Barta's bound for the XXZ model on a 12-site fragment of the face-centred cubic lattice

For 12 spins 1/2, H = Σ (−SᵢˣSⱼˣ − SᵢʸSⱼʸ + 2 SᵢᶻSⱼᶻ) over 19 bonds: 1–5, 2–5, 2–6, 3–4, 3–7, 3–8, 4–7, 4–8, 5–6, 5–9, 5–10, 6–7, 6–9, 6–10, 7–8, 7–11, 8–11, 8–12, 9–10. Bound the lowest energy E with total Sᶻ = 0, and the step from E to the lowest energy with Sᶻ = 1.

Bounds are rounded outwards (lower ones down, upper ones up) unless marked “about”, and the stars' minima are rounded down. Errors and the step's range come from the printed bounds.

Every exchange element is −1/2, though the graph has odd loops, so E ≥ min Hψ/ψ for any ψ > 0 on the 924 configurations with 6 spins down. If a counts antiparallel bonds, ψ = 1 has Hψ/ψ = 9.5 − 1.5a. As a is at most 15 and averages 19×2×6×6/(12×11) = 114/11, −13 ≤ E ≤ −6.045.

Take ψ = tᵃ with t = 1.4. Exchanging an antiparallel bond's spins adds −½t^(the change in a) to the diagonal energy. The worst configuration at each a:
a | configurations | down spins of the worst | Hψ/ψ
15 | 2 | {1,2,7,8,9,10} | −5.5 − ½(10t⁻² + 4t⁻³ + t⁻⁴) ≥ −8.911
13 | 78 | {1,2,6,7,8,9} | −3.5 − ½(t² + 4 + 2t⁻¹ + 5t⁻² + t⁻³) ≥ −8.653
12 | 170 | {2,3,5,8,9,11} | −2.5 − ½(2t + 10) ≥ −8.900
11 | 242 | {2,3,4,5,8,9} | −1.5 − ½(2t² + 2t + 7) ≥ −8.360
10 | 184 | {1,3,4,6,7,9} | −0.5 − ½(t³ + 3t² + t + 5) ≥ −8.012
9 | 138 | {1,2,3,4,6,7} | 0.5 − ½(t³ + 5t² + t + 2) ≥ −7.472
8 | 50 | {3,4,6,7,9,10} | 1.5 − ½(2t³ + 6t²) ≥ −7.124
7 | 26 | {2,3,4,6,7,8} | 2.5 − ½(2t³ + 4t² + t) ≥ −4.864
6 | 12 | {1,3,5,6,9,10} | 3.5 − ½(t⁴ + t³ + t² + t + 2) ≥ −2.473
5 | 14 | {2,3,5,6,9,10} | 4.5 − ½(t⁶ + t⁴ + t² + 2) ≥ −3.166
4 | 4 | {2,3,4,7,8,11} | 5.5 − ½(t⁶ + t⁴ + t³ + t) ≥ −2.258
3 | 2 | {1,3,4,7,8,11} | 6.5 − ½(t⁸ + 2t⁴) ≥ −4.721
1 | 2 | {1,2,5,6,9,10} | 8.5 − ½(t⁸) ≥ 1.121
So E ≥ −8.911. Raising t worsens the row a = 12, and lowering it a = 15. Numerically, those values of a hold 36% and 1.9% of the true state's weight.

For comparison, a star of d bonds with Sᶻ = m has its lowest level at −Δ/4 − ½√((d+1)²/4 + (Δ² − 1)m²) if |m| ≤ (d − 1)/2, where Δ = 2 is the zz coupling. Its polarized states, at Δd/4, lie higher. H is half the sum of the stars of 1, 2, 3 and 5 bonds around every site, with the minima −0.5 − 2/4, −0.5 − ½√(1.5² + 3×0.5²), −0.5 − ½√(2² + 3×1²) and −0.5 − ½√(3² + 3×2²), so E ≥ ½(−2×1 − 2×1.367 − 4×1.823 − 4×2.792) = −11.597.

The eigenvector certifies −7.92117 ≤ E ≤ −7.92116. Barta's and Rayleigh's bounds, each optimized, with parameters counted after symmetry and errors relative to that upper end:
  tᵃ (1 parameter): −8.902 (12%) and −7.776 (1.8%)
  a factor per bond (8 parameters, 0.1 s): −8.398 (6.0%) and −7.847 (0.94%)
  + pairs at distance 2 (15 parameters): −8.184 (3.3%) and −7.909 (0.15%)
  + all pairs (21 parameters): −8.154 (2.9%) and −7.910 (0.14%)
Rayleigh's best t is about 1.636, and at its unrounded value Barta's bound is about −26.3.

With 5 spins down, such functions give [−8.092, −7.808]. So by them alone the step lies between −8.092 + 7.91 = −0.182 and −7.808 + 8.154 = 0.346, which doesn't even show its sign. That sector's eigenvector certifies [−7.83002, −7.83001], and the two eigenvectors narrow the difference to [0.09114, 0.09116].